The lowest energy per electron in the pair-hopping model on the star lattice

Spin-½ electrons move on an infinite two-dimensional lattice with sites A, B, C, D, E and F in each cell. Each cell's bonds, with the far end's cell offset in brackets, are of two types:
  α (in triangles): A–B, A–C, B–C, D–E, D–F, E–F, with t = 1, W = 2
  β (between triangles): A–D, E–B(1,0), F–C(0,1), with t = 0.5, W = 0.5
Each site has three bonds.

  H = Σ_bonds [−t T_ij − W P_ij],

with T_ij = Σ_σ (c†_iσ c_jσ + h.c.), n_i = n_i↑ + n_i↓ and P_ij = c†_i↑ c†_i↓ c_j↓ c_j↑ + h.c. What is the least x = x_c for which H + xN ≥ 0 at every electron number N? Then −x_c is the infimum of the energy per electron.

Bounds are rounded outwards (lower ones down, upper ones up), and Lanczos's values of Δ up. Percentages come from the printed bounds.

A lower bound on x_c. A pair of energy Δ shows that x_c ≥ −Δ/2. At wave vector k the one-electron levels solve ε⁶ − 6.75ε⁴ + 4ε³ + (10.6875 − 0.5 cos k₁ − 0.5 cos k₂ − 0.5 cos(k₁ − k₂))ε² − (12 − cos k₁ − cos k₂ − cos(k₁ − k₂))ε + 3.234375 − 0.375 cos k₁ − 0.375 cos k₂ − 0.375 cos(k₁ − k₂) = 0. Apply c†_A↑ c†_A↓ + c†_B↑ c†_B↓ + c†_C↑ c†_C↓ + c†_D↑ c†_D↓ + c†_E↑ c†_E↓ + c†_F↑ c†_F↓, summed over the cells R with phase exp(ik·R) at k = (0, 0), to the empty lattice. Lanczos's recursion from this state has the diagonal elements −4.5, −16/9, 41/99, −1051/407, 1201/1739 and squared couplings 9, 176/81, 666/121, 2068/1369. Two vectors give Δ = −113/36 − √(2401/1296 + 9) ≤ −6.4332, and further ones −6.5281, −6.5523 and −6.5540.
A larger basis has every configuration, up to translation, that H reaches in a few steps from a pair within one site. With 132 of them, the lowest Δ is about −6.554 at k = (0, 0), −6.461 at (0, π/2), −6.304 at (0, π), −6.432 at (π/3, −π/3), −6.511 at (π/3, π/3), −6.170 at (2π/3, −2π/3) and −6.398 at (2π/3, 2π/3). At k = (0, 0) the proved bounds are:
steps | configurations | x_c is at least
1 | 24 | 3.2259
2 | 48 | 3.2668
3 | 84 | 3.2763
4 | 132 | 3.2770
6 | 288 | 3.2772
Going on to 888 configurations adds nothing at this precision.
One electron at k = (0, 0) has energy at most −2.5000, so x_c ≥ 2.5, which is no better.

An upper bound. Spread the terms of one cell of H + xN over equivalent places in a cluster operator h, or in several (I, II, …). The whole is then a positive sum of symmetric copies of these, so if the empty state is lowest in each, it is an exact ground state. The table has the least x for which this was proved, with each type of term's total shared equally and with the shares optimized. In equal sharing, each of several clusters counts once for every symmetric copy that it has per cell. All sites are equivalent. Sites are named by position, so B10 is site B of cell (1,0).
row | sites | bonds | equal weights | optimized | excess over 3.2772 | seconds
(a) | A00 B00; A00 D00 | 1α; 1β | 4.855 | 3.877 | 18% | <0.1
(b) | A00 B00 D00 | 1α 1β | 4.910 | 3.651 | 11% | <0.1
(c) | A00 B00 C00 D00 | 3α 1β | 4.085 | 3.440 | 5.0% | <0.1
(d) | A00 B00 C00 D00 E00 | 4α 1β | 3.922 | 3.402 | 3.8% | 0.1
(e) | A00 D00 E00 F00 C01 | 3α 2β | 5.049 | 3.382 | 3.2% | <0.1
(f) | A00 B00 C00 D00 E00 F00 | 6α 1β | 3.564 | 3.345 | 2.1% | 0.2
(g) | A00 D00 E00 F00 C01 B10 | 3α 3β | 6.039 | 3.349 | 2.2% | 0.2
(h) | A00 B00 C00 D00 E00 F00 C01 | 6α 2β | 3.750 | 3.324 | 1.4% | 0.9
(i) | A00 B00 C00 D00 E00 F00 C01 B10 | 6α 3β | 4.172 | 3.311 | 1.0% | 4

Row (a), with sites numbered from 1 as listed, has bonds α 12 in I and β 12 in II. At x = 3.88, take
  h on I = −6 T_12 − 12 P_12 + 19.431(n_1 + n_2)/2.
  h on II = −1.5 T_12 − 1.5 P_12 + 3.849(n_1 + n_2)/2.
With 1, 2, … electrons the lowest levels are all positive: about 3.72, 0.01, 23.15, 38.86 on I; 0.42, 0.007, 4.27, 7.70 on II. So x_c ≤ 3.88. The table's 3.877 has a separate certificate, not shown, with less rounded coefficients.

Row (b) has bonds α 12, β 13. At x = 3.66, take
  h = −6 T_12 − 1.5 T_13 − 12 P_12 − 1.5 P_13 + 11.341 n_1 + 9.394 n_2 + 1.225 n_3.
The levels are all positive: about 0.87, 0.04, 2.17, 3.54, 27.39, 43.92. So x_c ≤ 3.66. The table's 3.651 has a separate certificate.

Row (d) has bonds α 12 13 23 45, β 14. At x = 3.41, take
  h = −5.151(T_12 + T_13)/2 − 0.515 T_23 − 0.334 T_45 − 1.5 T_14 − 15.577(P_12 + P_13)/2 + 3.386 P_23 + 0.191 P_45 − 1.5 P_14 + 11.498 n_1 + 7.347(n_2 + n_3)/2 + 1.511 n_4 + 0.104 n_5.
The levels are all positive: about 0.01, 0.02, 0.10, 0.18, 2.11, 3.72, 7.02, 10.12, 27.88, 40.92. So x_c ≤ 3.41. The table's 3.402 has a separate certificate.

Row (f) has bonds α 12 13 23 45 46 56, β 14. At x = 3.35, take
  h = −5.9(T_12 + T_13 + T_45 + T_46)/4 − 0.1(T_23 + T_56)/2 − 1.5 T_14 − 17.122(P_12 + P_13 + P_45 + P_46)/4 + 5.122(P_23 + P_56)/2 − 1.5 P_14 + 13.899(n_1 + n_4)/2 + 6.201(n_2 + n_3 + n_5 + n_6)/4.
The levels are all positive: about 0.60, 0.01, 0.69, 0.02, 1.00, 2.38, 3.63, 4.83, 13.57, 20.00, 31.17, 40.20. So x_c ≤ 3.35. The table's 3.345 has a separate certificate.

Row (i) is best, and equal weights reach only 3.564. Result: 3.2772 ≤ x_c ≤ 3.311. So no larger complex can lie more than 0.0338 per electron below the best of the trial states. The upper bound comes from row (i), by a separate certificate that is not shown.